Exactly solvable pieces for the spin-1 Heisenberg model on the J₁–J₂ diamond lattice, J = (1, 1)

Spins 1 sit on the infinite J₁–J₂ diamond lattice. Its 3D cell has two sites (A1, A2), and A2(1,0,0) is A2 shifted by (1,0,0) cells. Each cell's 16 bonds form two symmetry classes:
class 1, J₁ = 1: A1–A2, A1–A2(1,0,0), A1–A2(0,1,0), A1–A2(0,0,−1) (first neighbours, making a connected net)
class 2, J₂ = 1: A1–A1(1,0,0), A1–A1(0,1,0), A1–A1(0,0,1), A1–A1(1,−1,0), A1–A1(1,0,1), A1–A1(0,1,1), A2–A2(1,0,0), A2–A2(0,1,0), A2–A2(0,0,1), A2–A2(1,−1,0), A2–A2(1,0,1), A2–A2(0,1,1) (second neighbours, making separate nets)
H = Σ J Sᵢ·Sⱼ counts each bond once, with ħ = 1. Bound the ground-state energy per site, e.

Decimal bounds are rounded outwards (lower ones down, upper ones up). Gaps and percentages come from the printed numbers.

Let cₖ be the mean of ⟨S·S⟩ over class k. The classes have 2 and 6 bonds per site, so e = 2c₁ + 6c₂. An operator inequality on a small piece, averaged over its symmetry copies, constrains c₁ and c₂ in any state. Minimizing e under such constraints gives a lower bound. A piece's sites are numbered as listed, and a sum of spins shares its letter with its quantum number.

Single bonds allow −2 ≤ c₁, c₂ ≤ 1, so e ≥ −16, with the optimum c = (−2, −2).

Stars.
(a) On the 16-arm star {A1, A2, A1(1,0,0), A1(−1,0,0), A1(0,1,0), A1(0,−1,0), A1(0,0,1), A1(0,0,−1), A2(1,0,0), A2(0,1,0), A2(0,0,−1), A1(1,−1,0), A1(−1,1,0), A1(1,0,1), A1(−1,0,−1), A1(0,1,1), A1(0,−1,−1)}, K = S₂+…+S₁₇ and T = S₁+K give S₁·K = (1/2)T(T+1) − (1/2)K(K+1) − 1, with minimum −17 at (K, T) = (16, 15) (next −16 at (15, 14), then −15 at (14, 13)). Its four class-1 and twelve class-2 bonds give 4c₁ + 12c₂ ≥ −17, which the last optimum's −32 violates.
By (a), e = (1/2)(4c₁ + 12c₂) ≥ −17/2, now at c = (−1, −13/12).

Simplices.
(b) On the tetrahedron {A1, A1(1,0,0), A1(1,−1,0), A1(1,0,1)}, T = S₁+S₂+S₃+S₄ gives S₁·S₂ + S₁·S₃ + S₁·S₄ + S₂·S₃ + S₂·S₄ + S₃·S₄ = (1/2)T(T+1) − 4, with minimum −4 at T = 0 (next −3 at 1, then −1 at 2). Its six bonds of class 2 give 6c₂ ≥ −4, which the last optimum's −13/2 violates.
(c) On the 5-site simplex {A1, A2, A1(−1,0,0), A1(0,−1,0), A1(0,0,1)}, T = S₁+…+S₅ gives (the sum of all pairs' products among S₁, S₂, S₃, S₄, S₅) = (1/2)T(T+1) − 5, with minimum −5 at T = 0 (next −4 at 1, then −2 at 2). Its bonds 1–2, 2–3, 2–4, 2–5 (class 1) and 1–3, 1–4, 1–5, 3–4, 3–5, 4–5 (class 2) give 4c₁ + 6c₂ ≥ −5, which the last optimum's −21/2 violates.
By (b) and (c), e = (1/2)(6c₂) + (1/2)(4c₁ + 6c₂) ≥ −2 − 5/2 = −9/2, now at c = (−1/4, −2/3).

Complete multipartite pieces.
(d) On the complete bipartite graph of 2 + 5 sites {A1, A1(1,0,0), A1(0,1,0), A1(0,0,−1), A2(1,0,0), A1(1,−1,0), A1(1,0,1)}, K = S₁+S₂, L = S₃+…+S₇ and T = K+L give K·L = (1/2)T(T+1) − (1/2)L(L+1) − (1/2)K(K+1), with minimum −12 at (K, L, T) = (2, 5, 3) (next −10 at (2, 4, 2)). Its bonds 1–5, 2–5 (class 1) and 1–3, 1–4, 1–6, 1–7, 2–3, 2–4, 2–6, 2–7 (class 2) give 2c₁ + 8c₂ ≥ −12, which the last optimum's −35/6 satisfies.
They gain nothing, as c = (−1/4, −2/3) still satisfies all 5 inequalities kept for these pieces. The others aren't listed here.

Pieces with weighted inner bonds.
(e) On the 5-site simplex {A1, A2, A2(1,0,0), A2(0,1,0), A2(0,0,−1)}, K = S₂+S₃+S₄+S₅ and T = S₁+K give S₁·K + 2(S₂·S₃ + S₂·S₄ + S₂·S₅ + S₃·S₄ + S₃·S₅ + S₄·S₅) = (1/2)T(T+1) + (1/2)K(K+1) − 9, with minimum −8 at (K, T) = (0, 1) and (1, 0) (next −7 at (1, 1), then −5 at (1, 2) and (2, 1)). Its bonds 1–2, 1–3, 1–4, 1–5 (class 1) and 2–3, 2–4, 2–5, 3–4, 3–5, 4–5 (class 2), counted with their weights, give 4c₁ + 12c₂ ≥ −8, which the last optimum's −9 violates.
By (e), e = (1/2)(4c₁ + 12c₂) ≥ −4, now at c = (−1/5, −3/5).

Trial states give upper bounds.
Point the spins in a plane, with A1 at 0°, A2 at 0°, and turn them by 255°, 105° and 180° per cell along the three axes. Then c₁ = (1/4)cos 0° + (1/2)cos 105° + (1/4)cos 180° and c₂ = (1/3)cos 75° + (1/3)cos 105° + (1/6)cos 150° + (1/6)cos 180°, so e ≤ −2.1248.
Put the whole cell up, reversing with each step along the second or third axis. Then 2 of 4 and 8 of 12 bonds are antiparallel, so c = (0, −1/3) and e ≤ −2.
On each antiparallel bond, with i up and j down, now apply exp(−2iθ SˣᵢSʸⱼ), and write s = sin θ, u = cos θ. These gates commute, and a partner of spin S shortens a site's mean spin by u^(2S). Summing 2S over a site's partners gives m = 20. With g = uᵐ⁻¹, a gated bond's ⟨S·S⟩ is multiplied by gᵢgⱼ + s(gᵢ + gⱼ), and any other's by u^(2S) for each partner that its ends don't share:
  c₁ = (1/2)u²⁴ − (1/2)u³⁸ − su¹⁹
  c₂ = (1/6)u²⁰ + (1/6)u²⁴ − (2/3)u³⁸ − (4/3)su¹⁹
At s = 0.08, c ≈ (−0.05492, −0.37985) and e ≤ −2.3889.

Each row keeps the pieces above it, except in the last column. Gaps run from the exact fractions above to the −2.3889 of the gated state, relative to its magnitude.
pieces added | inequalities kept for these pieces (the strongest for each left side) | e ≥ | gap | e ≥ from these and single bonds
single bonds | 4 | −16.0000 | 570% | −16.0000
stars | 4 | −8.5000 | 256% | −8.5000
simplices | 4 | −4.5000 | 88% | −4.5000
complete multipartite pieces | 5 | −4.5000 | 88% | −9.5556
pieces with weighted inner bonds | 156 | −4.0000 | 67% | −4.0000
The last column also rests on:
  6c₁ + 6c₂ ≥ −14, from equal weights on the complete bipartite graph of 2 + 6 sites {A1, A2, A1(−1,0,0), A1(0,−1,0), A1(0,0,1), A2(1,0,0), A2(0,1,0), A2(0,0,−1)}
  for complete multipartite pieces, e = (2/3)(2c₁ + 8c₂) + (1/9)(6c₁ + 6c₂) ≥ −8 − 14/9 = −86/9
Of the inequalities kept in all rows together, 163 aren't printed above, as no bound in the table needs them.

So −4.0000 ≤ e ≤ −2.3889. With e ≤ −2.3889, single bonds and the lettered inequalities force −1.306 ≤ c₁ ≤ 0.806; −0.667 ≤ c₂ ≤ 0.038.

Varying J₂ alone also uses:
  8c₁ + 6c₂ ≥ −7, from weights 2 (1–2, 1–3, 1–4, 1–5) and 1 (2–3, 2–4, 2–5, 3–4, 3–5, 4–5) on the 5-site simplex {A1, A2, A2(1,0,0), A2(0,1,0), A2(0,0,−1)}
  12c₁ + 6c₂ ≥ −10, from weights 3 (1–2, 1–3, 1–4, 1–5) and 1 (2–3, 2–4, 2–5, 3–4, 3–5, 4–5) on the 5-site simplex {A1, A2, A2(1,0,0), A2(0,1,0), A2(0,0,−1)}
  16c₁ + 6c₂ ≥ −14, from weights 4 (1–2, 1–3, 1–4, 1–5) and 1 (2–3, 2–4, 2–5, 3–4, 3–5, 4–5) on the 5-site simplex {A1, A2, A2(1,0,0), A2(0,1,0), A2(0,0,−1)}
  58c₂ ≥ −36, from weights 6 (1–2, 3–4, 5–6) and 5 (1–3, 1–4, 1–5, 1–6, 2–3, 2–4, 2–5, 2–6) on the 6-site piece {A1, A1(1,0,0), A1(0,1,0), A1(0,0,−1), A1(1,−1,0), A1(1,0,1)}
  24c₁ + 30c₂ ≥ −24, from weights 6 (1–2), 3 (1–3, 1–4, 1–5, 1–6, 1–7, 1–8, 2–3, 2–4, 2–5, 2–6, 2–7, 2–8) and 2 (3–4, 3–5, 4–5, 6–7, 6–8, 7–8) on the 8-site piece {A1, A2, A1(−1,0,0), A1(0,−1,0), A1(0,0,1), A2(1,0,0), A2(0,1,0), A2(0,0,−1)}
  22c₁ + 36c₂ ≥ −26, from weights 4 (1–2) and 3 (1–3, 1–4, 1–5, 1–6, 1–7, 1–8, 2–3, 2–4, 2–5, 2–6, 2–7, 2–8, 3–4, 3–5, 4–5, 6–7, 6–8, 7–8) on the 8-site piece {A1, A2, A1(−1,0,0), A1(0,−1,0), A1(0,0,1), A2(1,0,0), A2(0,1,0), A2(0,0,−1)}
The bound is then a broken line:
J₂ | optimal c | e ≥
0 to 1/8 | (−5/4, 1) | −5/2 + 6J₂
1/8 to 1/6 | (−1, 1/3) | −2 + 2J₂
1/6 to 1/4 | (−3/4, −1/6) | −3/2 − J₂
1/4 to 5/12 | (−11/16, −1/4) | −11/8 − (3/2)J₂
5/12 to 6/11 | (−7/17, −8/17) | −14/17 − (48/17)J₂
6/11 to 1 | (−1/5, −3/5) | −2/5 − (18/5)J₂
1 to 2 | (−4/29, −18/29) | −8/29 − (108/29)J₂